Ground-state energy of soft matter on a line with the dome-shaped repulsion max(0, 1 − (r/1.5)²)³

Identical classical particles lie on a line at mean density 1, with the pair energy v(r) = max(0, 1 − (r/1.5)²)³. They may coincide. Bound e₀, the infimum of the energy per particle e over all periodic configurations, with any cell and any number of particles in it.

Bounds are rounded outwards (lower ones down, upper ones up) after allowing for numerical error, which can move even a round value. Unless stated otherwise, gaps come from the printed bounds.

Poisson summation gives, for any smooth and rapidly falling radial h,
e = [ĥ(0) − h(0)]/2 + ½ Σ n (v − h)(r) + ½ Σ m ĥ(k),
where n is the mean number of partners at distance r, m ≥ 0 is the Bragg intensity at |k| > 0 (1 for each reciprocal vector of a lattice), and transforms use exp(−2πik·x). The first term is Cohn and Kumar's bound if h ≤ v and ĥ ≥ 0. Numerically v̂(0) = 1.371, and v̂ dips to −0.030 at k = 0.87, so h = v isn't allowed. The evenly spaced crystal has its first Bragg shell at 1.000, and putting that at the dip would take (1.000/0.87) = 1.1 particles per site.

The best trial crystal from a wider scan, and four of its rivals, with each pair on a site costing v(0) = 1. Both v and e use the unrounded r, and e covers all shells, with the tail bounded.
crystal | per site | first three r (n) on other sites | v(r) | e, at most
evenly spaced | 1 | 1 (2), 2 (2), 3 (2) | 0.171, 0, 0 | 0.171468
evenly spaced | 2 | 2 (4), 4 (4), 6 (4) | 0, 0, 0 | 0.501
evenly spaced | 3 | 3 (6), 6 (6), 9 (6) | 0, 0, 0 | 1.001
evenly spaced | 4 | 4 (8), 8 (8), 12 (8) | 0, 0, 0 | 1.51
evenly spaced | 5 | 5 (10), 10 (10), 15 (10) | 0, 0, 0 | 2.01

A certificate of degree 3. With x = 0.8πr² and y = πk²/0.8, the transform takes x, x², x³ times e⁻ˣ to 0.5 − y, 0.75 − 3y + y², 1.875 − 11.25y + 7.5y² − y³ times 0.8^(−1/2) e⁻ʸ. So
h = (0.999 + 0.191x + 0.311x² − 0.0853x³) e⁻ˣ has
ĥ = 0.8^(−1/2) (1.1678125 − 0.164375y − 0.32875y² + 0.0853y³) e⁻ʸ.
Interval arithmetic proves h ≤ v and ĥ ≥ 0. It's nearly tight at r = 0 (v = 1.000, h = 0.9990), r = 1.18 (v = 0.05537, h = 0.05500) and k = 0.85 (ĥ = 0.00021). With ĥ(0) = 1.3057 it gives e₀ ≥ 0.153.

Higher degrees, verified in the same way, with the best of five widths. Gaps are relative to the upper bound. The shells (uncertified) are the first with a weight over 0.001 in the relaxed optimum, the cheapest n, m ≥ 0 that obey Poisson's formula to that degree. No configuration need have them.
degree | x/πr² | r (n) | k (m) | lower bound | gap | seconds (for that width)
3 | 0.8 | 0 (0.18), 1.183 (2.39) | 0.851 (2.03) | 0.1541 | 10% | 0.1
7 | 0.8 | 0 (0.17), 1.17 (2.34), 2.34 (2.34) | 0.855 (2), 1.71 (2) | 0.1552 | 9.5% | 0.1
15 | 1 | 0 (0.17), 1.17 (2.34), 2.34 (2.34) | 0.855 (2), 1.71 (2) | 0.1552 | 9.5% | 0.2
Degrees 27 and 41 gave no better verified bound. So 0.1552 ≤ e₀ ≤ 0.171468.

The gap, from unrounded values, shell by shell in the best trial state:
shell | n or m | share of gap
r = 1 | 2 | 5.5%
r = 2 | 2 | 65.9%
r = 3 | 2 | 0.1%
k = 1 | 2 | 1.9%
k = 2 | 2 | 26.6%
k = 3 | 2 | under 0.1%
Farther shells supply under 0.1%.

The last h also proves e₀ ≥ 0.6552ρ − 0.5 at every density ρ.

The relaxed optimum ignores that particles are indivisible. Its shells, unrounded, give the count X in a random interval of length 1.2 the variance 0.035, but an integer with that mean has at least 0.16. Averaging (X − 1)(X − 2) ≥ 0 gives Yamada's condition Σ n γ(r) ≥ 0.4, where γ is the overlap of two such windows, which ends at r = 1.2. So h + λγ ≤ v adds 0.2λ to the bound. With λ ≈ 0.70 and a new h of degree 15, 0.170473 ≤ e₀ ≤ 0.171468, which closes 94% of the gap. The first shells move to r (n) = 0 (0.094), 0.999 (1.43), 1.433 (1.13), 2.158 (0.5).